Bounds on the magnetization curve of the spin-1/2 Heisenberg antiferromagnet on the square-kagome lattice, J = (1, 1/2)

Spins 1/2 sit on the infinite square-kagome lattice (corner-sharing triangles around squares and octagons). Its 2D cell has six sites (A1, A2, B1 to B4), and B2(0,1) is B2 shifted by (0,1) cells. Each cell's twelve bonds form two symmetry classes:
class 1, J₁ = 1: A1–B1, A1–B2(0,1), A1–B3, A1–B4(0,1), A2–B1(−1,0), A2–B2(−1,0), A2–B3, A2–B4 (making a connected net)
class 2, J₂ = 1/2: B1–B2, B1–B3, B2–B4, B3–B4 (making squares)
H = Σ J Sᵢ·Sⱼ − h Σ Sᶻᵢ counts each bond once, with ħ = 1. Bound the ground-state energy per site e at every h ≥ 0, and the field h* at which all spins become polarized.

Decimal bounds and ranges are rounded outwards (lower ends down, upper ends up). Gaps come from the rounded bounds.

Let c₁, c₂ be the mean of ⟨S·S⟩ over each class, and m that of ⟨Sᶻ⟩, which by site letter is m = (1/3)m(A) + (2/3)m(B). Then e = (4/3)c₁ + (1/3)c₂ − hm. A piece with total spin T has Tᶻ ≤ T, so any rising line under its levels, plotted against T, is an operator inequality in Tᶻ. Averaged over the piece's symmetry copies, it holds for these means in any state. S₁, S₂, … are a piece's spins as listed, and a sum of spins shares its letter with its quantum number.

The bond A1–B1 has levels −3/4, 1/4 at T = 0, 1, so c₁ ≥ max[−3/4, m(A) + m(B) − 3/4].
The bond B1–B2 likewise gives c₂ ≥ max[−3/4, 2m(B) − 3/4].
(a) On the triangle {A1, B1, B3}, T = S₁+S₂+S₃ gives S₁·S₂ + S₁·S₃ + S₂·S₃ = (1/2)T(T+1) − 9/8. Its lowest level for each T is −3/4, 3/4 at T = 1/2, 3/2, and Tᶻ averages to m(A) + 2m(B). So
  2c₁ + c₂ ≥ max[−3/4, (3/2)m(A) + 3m(B) − 3/2].
(b) On the bow tie {A1, B1, B3, B2(0,1), B4(0,1)}, K = S₂+S₃, L = S₄+S₅, M = K+L and T = S₁+M give 2S₁·M + S₄·S₅ + S₂·S₃ = T(T+1) − M(M+1) + (1/2)L(L+1) + (1/2)K(K+1) − 9/4. Its lowest level for each T is −5/2, −5/2, 5/2 at T = 1/2, 3/2, 5/2, and Tᶻ averages to m(A) + 4m(B). So
  8c₁ + 2c₂ ≥ max[−5/2, 5m(A) + 20m(B) − 10].

Minimizing e under these, with c₁ ≤ 1/4, c₂ ≤ 1/4, |m(A)| ≤ 1/2 and |m(B)| ≤ 1/2, gives a broken line:
h | optimal c₁, c₂ | optimal m(A), m(B) | e ≥
0 to 3 | −3/8, 1/4 | 1/12, 7/24 | −5/12 − (2/9)h
above 3 | 1/4, 1/4 | 1/2, 1/2 | 5/12 − (1/2)h
As e is concave in h, and its slope is at least −1/2, only the corners need proof, each by a positive combination of the inequalities:
  h = 0: e = (1/3)(4c₁ + c₂) ≥ −5/12
  h = 3: e = (1/3)(−c₂) + (1/3)(4c₁ + 2c₂ − 3m(A) − 6m(B)) ≥ −1/12 − 1 = −13/12

Trial states give upper bounds. In the cone state the spins have azimuth 0° at A1, 0° at A2, 180° at B1, 180° at B2, 180° at B3, 180° at B4 in every cell, and one polar angle θ. So e ≤ −(1/4) sin²θ + (5/12) cos²θ − (1/2)h cos θ, which is least at cos θ = (3/8)h, up to 1.
State 1 has A1 and A2 down and the rest up: c₁ = −1/4, c₂ = 1/4 and m = 1/6, so e ≤ −1/4 − (1/6)h.
State 2 has all spins up: c₁ = 1/4, c₂ = 1/4 and m = 1/2, so e ≤ 5/12 − (1/2)h.

The pieces are added one at a time below. Gaps are relative to 0.250, the size of the trial energy at h = 0. The last column is what the inequalities allow once e is at most the trial energy, before that is rounded.
h | e ≥ from bonds | with (a) | with (b) | e ≤ | gap | m over its saturated value
0 | −1.250 | −0.584 | −0.417 | −0.250 (state 1) | 67% | ≤ 0.56
0.5 | −1.250 | −0.667 | −0.528 | −0.333 (state 1) | 78% | ≤ 0.60
1 | −1.250 | −0.750 | −0.639 | −0.416 (state 1) | 89% | ≤ 0.67
1.5 | −1.250 | −0.834 | −0.750 | −0.500 (state 1) | 100% | 0.11 to 0.78
2 | −1.250 | −0.917 | −0.862 | −0.625 (cone) | 95% | 0.20 to 0.92
2.5 | −1.334 | −1.000 | −0.973 | −0.835 (cone) | 55% | 0.33 to 0.99

Above h = 3 the lower bound equals the polarized state's energy, so h* ≤ 3. The cone is lower than that state up to h = 8/3. Small tilts εu, with u = 2, 2, −1, −1, −1, −1 on A1, A2, B1, B2, B3, B4, do better. As Σ(uᵢ − uⱼ)² is 72 and 0 by class, they change a cell's energy by ε²/2 times hΣSᵢuᵢ² − ΣJSᵢSⱼ(uᵢ − uⱼ)² = 6h − 18, which is negative for h < 3. So h* = 3 exactly.